Matching powers in a factorization for a cosine potential between two walls

(a) A particle on 0 < θ < π, with ψ = 0 at both ends, has H = −d²/dθ² + V with V = −2 + (1/4) cos θ − (17/8) cos 2θ − (1/4) cos 3θ − (1/8) cos 4θ (ħ²/2m = 1). E₀ is its lowest energy. Choose the factorization so as to cancel as much of V as possible. Does it give E₀ exactly?
(b) As in (a), with V = −5 + (3/4) cos θ − (49/8) cos 2θ − (3/4) cos 3θ − (9/8) cos 4θ.

Bounds are rounded outwards (lower ones down, upper ones up). Gaps and percentages come from the rounded numbers as printed.

(a) Writing ψ = f(θ) sin θ turns H into −∇² + V on f, where ∇²f = f″ + 2f′ cot θ, with weight sin²θ, and V gains the constant 1. With c = cos θ ∈ [−1, 1] and the constant 1 included, V = −c⁴ − c³ − 13c²/4 + c + 1.

For real W(θ), integrating ‖f′ + Wf‖² by parts gives H = A†A + U, with A = d/dθ + W and U = V + div W − W², where div W = W′ + 2W cot θ. As A†A ≥ 0, E₀ ≥ inf U, and a number lies under U if the difference can be written with no negative term. Take W = (ac + b) sin θ, and cancel the coefficients in U of
  c⁴: a² − 1 = 0, take a = 1
  c³: 2ab − 1 = 2b − 1 = 0, so b = 1/2

With W = (c + 1/2) sin θ,
  div W = 4c² + 3c/2 − 1 and W² = −c⁴ − c³ + 3c²/4 + c + 1/4
  U = 3c/2 − 1/4
  U + 7/4 = 3c/2 + 3/2 = (3/2)(c + 1) ≥ 0
so E₀ ≥ −7/4 = −1.75, though not with equality, as U isn't constant.

It pays to cancel less. For W = c sin θ,
  div W = 4c² − 1 and W² = c² − c⁴
  U = −c³ − c²/4 + c
  U + 1/2 = −c³ − c²/4 + c + 1/2 = (c + 2/3)²(13/12 − c) + 1/54 ≥ 0
so E₀ ≥ −1/2 = −0.5.

Upper bound. The mean energy of any trial state is at least E₀. Take f = 1 − c/2, so that f′ = (1/2) sin θ. Averaging over the normalized measure, ⟨cⁿ⁺²⟩/⟨cⁿ⟩ = (n + 1)/(n + 4) and odd moments vanish, so ⟨c²⟩ = 1/4, ⟨c⁴⟩ = 1/8 and ⟨c⁶⟩ = 5/64. Then
  norm = ⟨c²/4 − c + 1⟩ = 1/16 + 1 = 17/16
  kinetic = ⟨−c²/4 + 1/4⟩ = −1/16 + 1/4 = 3/16
  potential = ⟨−c⁶/4 + 3c⁵/4 − 13c⁴/16 + 5c³/2 − 4c² + 1⟩ = −5/256 − 13/128 − 1 + 1 = −31/256
and E₀ ≤ (3/16 − 31/256)/(17/16) = 1/16 = 0.0625.

A more flexible state does better. Take f = 1 − c/3 + 2c²/3, so that f′ = (1/3 − 4c/3) sin θ. With ⟨c⁸⟩ = 7/128 as well,
  norm = ⟨4c⁴/9 − 4c³/9 + 13c²/9 − 2c/3 + 1⟩ = 1/18 + 13/36 + 1 = 17/12
  kinetic = ⟨−16c⁴/9 + 8c³/9 + 5c²/3 − 8c/9 + 1/9⟩ = −2/9 + 5/12 + 1/9 = 11/36
  potential = ⟨−4c⁸/9 − 22c⁶/9 + 10c⁵/9 − 181c⁴/36 + 13c³/6 − 89c²/36 + c/3 + 1⟩ = −7/288 − 55/288 − 181/288 − 89/144 + 1 = −133/288
and E₀ ≤ (11/36 − 133/288)/(17/12) = −15/136 < −0.1102.

So −0.5000 ≤ E₀ ≤ −0.1102, a gap of 9.4% of the zero-point energy (4.14). Numerically (uncertified) E₀ ≈ −0.11281. On the same scale the lower bounds −1.7500 and −0.5000 miss it by 40% and 9.4%, and the upper bounds 0.0625 and −0.1102 by 4.2% and 0.063%.

(b) With c = cos θ ∈ [−1, 1] and the constant 1 included, V = −9c⁴ − 3c³ − 13c²/4 + 3c + 1.

Take W = (ac + b) sin θ, and cancel the coefficients in U of
  c⁴: a² − 9 = 0, take a = 3
  c³: 2ab − 3 = 6b − 3 = 0, so b = 1/2

With W = (3c + 1/2) sin θ,
  div W = 12c² + 3c/2 − 3 and W² = −9c⁴ − 3c³ + 35c²/4 + 3c + 1/4
  U = 3c/2 − 9/4
  U + 15/4 = 3c/2 + 3/2 = (3/2)(c + 1) ≥ 0
so E₀ ≥ −15/4 = −3.75, though not with equality, as U isn't constant.

It pays to cancel less. For W = (11c/4) sin θ,
  div W = 11c² − 11/4 and W² = 121c²/16 − 121c⁴/16
  U = −23c⁴/16 − 3c³ + 3c²/16 + 3c − 7/4
  U + 7823/2500 = −23c⁴/16 − 3c³ + 3c²/16 + 3c + 862/625 = (c + 4/5)²[(1 − c)(23c/16 + 171/80) + 7/400] + 29c²/400 ≥ 0
so E₀ ≥ −7823/2500 > −3.13.

Upper bound. Take f = 1 − c, so that f′ = sin θ. Averaging over the normalized measure, ⟨cⁿ⁺²⟩/⟨cⁿ⟩ = (n + 1)/(n + 4) and odd moments vanish, so ⟨c²⟩ = 1/4, ⟨c⁴⟩ = 1/8 and ⟨c⁶⟩ = 5/64. Then
  norm = ⟨c² − 2c + 1⟩ = 1/4 + 1 = 5/4
  kinetic = ⟨−c² + 1⟩ = −1/4 + 1 = 3/4
  potential = ⟨−9c⁶ + 15c⁵ − 25c⁴/4 + 13c³/2 − 33c²/4 + c + 1⟩ = −45/64 − 25/32 − 33/16 + 1 = −163/64
and E₀ ≤ (3/4 − 163/64)/(5/4) = −23/16 < −1.43.

A more flexible state does better. Take f = 1 − 2c + 3c², so that f′ = (2 − 6c) sin θ. With ⟨c⁸⟩ = 7/128 as well,
  norm = ⟨9c⁴ − 12c³ + 10c² − 4c + 1⟩ = 9/8 + 5/2 + 1 = 37/8
  kinetic = ⟨−36c⁴ + 24c³ + 32c² − 24c + 4⟩ = −9/2 + 8 + 4 = 15/2
  potential = ⟨−81c⁸ + 81c⁷ − 333c⁶/4 + 72c⁵ − 113c⁴/2 + 28c³ − 21c²/4 − c + 1⟩ = −567/128 − 1665/256 − 113/16 − 21/16 + 1 = −4687/256
and E₀ ≤ (15/2 − 4687/256)/(37/8) = −2767/1184 < −2.33.

So −3.13 ≤ E₀ ≤ −2.33, a gap of 8.2% of the zero-point energy (9.70). Numerically (uncertified) E₀ ≈ −2.552. On the same scale the lower bounds −3.75 and −3.13 miss it by 12% and 6.0%, and the upper bounds −1.43 and −2.33 by 12% and 2.3%.